Band bottom of a hexagonal array of quantum dots with plane group p6mm

A particle in the infinite continuum has H = −∇²/(4π²) + V. The cell is spanned by two unit vectors 120° apart. With centres in fractional coordinates, V = −2 in a disc of radius 0.21 centred at (0, 0); V = −4 in discs of radius 0.15 centred at (1/3, 2/3) and (2/3, 1/3); and V = 0 elsewhere. Bound its least energy E₀.

Bounds are rounded outwards (lower ones down, upper ones up), and each term in a sum's upper bound is rounded up. Percentage widths come from the printed numbers.

The discs fill f = π×0.21²/(√3/2) ≈ 0.15998 and 2×π×0.15²/(√3/2) ≈ 0.16324 of the cell. So ⟨V⟩ ≈ −0.97292, its variance is σ² ≈ 2.305, and −4 ≤ E₀ ≤ −0.972. Wave vectors are listed in the reciprocal basis, so exp(2πi G·r) is periodic for integers G = (h, j), and |G|² = (4/3)[h² + hj + j²]. The ground state is periodic, and every wave but the constant has kinetic energy t = |G|² ≥ 4/3. Temple's bound fails, since 4/3 − 4 doesn't exceed ⟨V⟩. Capping all those t at 4/3 lowers H to 4/3 + V minus 4/3 times the projector on the constant. So E is a lower bound if 4/3 + V − E is positive, with harmonic mean at least 4/3. At E = −2.979 that mean is 1/(0.15998/(4/3 + 0.979) + 0.16324/(4/3 − 1.021) + 0.67678/(4/3 + 2.979)) ≈ 1.3355.

The Fourier coefficients are V(G) = Σ V f F S, where F = 2J₁(x)/x at x = 2π|G| × radius, and S is the mean of exp(−2πi G·r) over the centres. Let w sum |V(G)|² over a set of equivalent G, so that by Parseval the w total σ². Off the constant, H ≥ t − 4, so by the Schur complement any E below −8/3 with Σ w/(t − 4 − E) ≤ ⟨V⟩ − E is a lower bound. Try E = −2.679, with F and w calculated from unrounded values:

G | count | t | x | F | S | w | w/(t − 1.321) ≤
(1, 0) | 6 | 4/3 | 1.52, 1.09 | 0.737, 0.859 | 1, −0.5 | 0.012045 | 0.9767
(1, 1) | 6 | 4 | 2.64, 1.88 | 0.348, 0.617 | 1, 1 | 1.58731 | 0.5926
(2, 0) | 6 | 16/3 | 3.05, 2.18 | 0.211, 0.514 | 1, −0.5 | 0.0604 | 0.0151
(2, 1) | 12 | 28/3 | 4.03, 2.88 | −0.039, 0.266 | 1, −0.5 | 0.1179 | 0.0148
(3, 0) | 6 | 12 | 4.57, 3.26 | −0.109, 0.144 | 1, 1 | 0.0210 | 0.0020
(2, 2) | 6 | 16 | 5.28, 3.77 | −0.131, 0.013 | 1, 1 | 0.00662 | 0.0005
(3, 1) | 12 | 52/3 | 5.49, 3.92 | −0.124, −0.019 | 1, −0.5 | 0.0136 | 0.0009
(4, 0) | 6 | 64/3 | 6.09, 4.35 | −0.084, −0.087 | 1, −0.5 | 1.01×10⁻⁵ | 0.0001

The remaining 0.486, or 21% of σ², has t ≥ 76/3 and adds at most 0.0203. The total, 1.6230, is under ⟨V⟩ − E ≥ 1.7060, so E₀ ≥ −2.679, which beats −2.979.

Now keep all waves below t = Λ, and write [g] for a function's matrix in them. Schur's bound subtracts ([V²] − [V]²)/(Λ − 4 − E) from [V]. Capping the kinetic energy at Λ replaces [V] by [1/(Λ + V − E)]⁻¹ − Λ + E, since a positive g is at least [1/g]⁻¹. Either way, E is a lower bound if t plus that matrix has no eigenvalue below E.

waves | Λ | Ritz (upper) | Schur | capped | width/(⟨V⟩ − E₀) | time
1 | 4/3 | −0.97 | −3.56 | −2.98 | 292% | 6 ms
7 | 4 | −0.99 | −2.47 | −1.96 | 141% | 6 ms
19 | 28/3 | −1.57 | −1.82 | −1.75 | 26% | 7 ms
73 | 28 | −1.648 | −1.679 | −1.677 | 4.2% | 16 ms
199 | 76 | −1.6586 | −1.6646 | −1.6644 | 0.84% | 71 ms
595 | 676/3 | −1.6605 | −1.6617 | −1.6616 | 0.16% | 0.7 s

So −1.6616 ≤ E₀ ≤ −1.6605. From 73 waves on, the width falls about as Λ^−1.6. The Ritz state has kinetic energy 0.88, and 3.4% and 62% of its weight in the two sets of discs, which fill 16% and 16%.

Second-order perturbation theory has Σw/t ≈ 0.0090 + 0.3968 + 0.0113 + 0.0126 + 0.0018 + 0.0004 + 0.0008 + 5×10⁻⁷, plus at most 0.0192. Its energy, in [−1.425, −1.405], is provably too high.

At other strengths:

V scaled by | ⟨V⟩ | capped, one wave | E₀ from 199 waves
−1 | 0.973 | 0.314 | [0.6591, 0.6615]
0.25 | −0.243 | −0.389 | [−0.2742, −0.2738]
1 | −0.973 | −2.979 | [−1.6644, −1.6586]
4 | −3.892 | −14.904 | [−12.050, −11.997]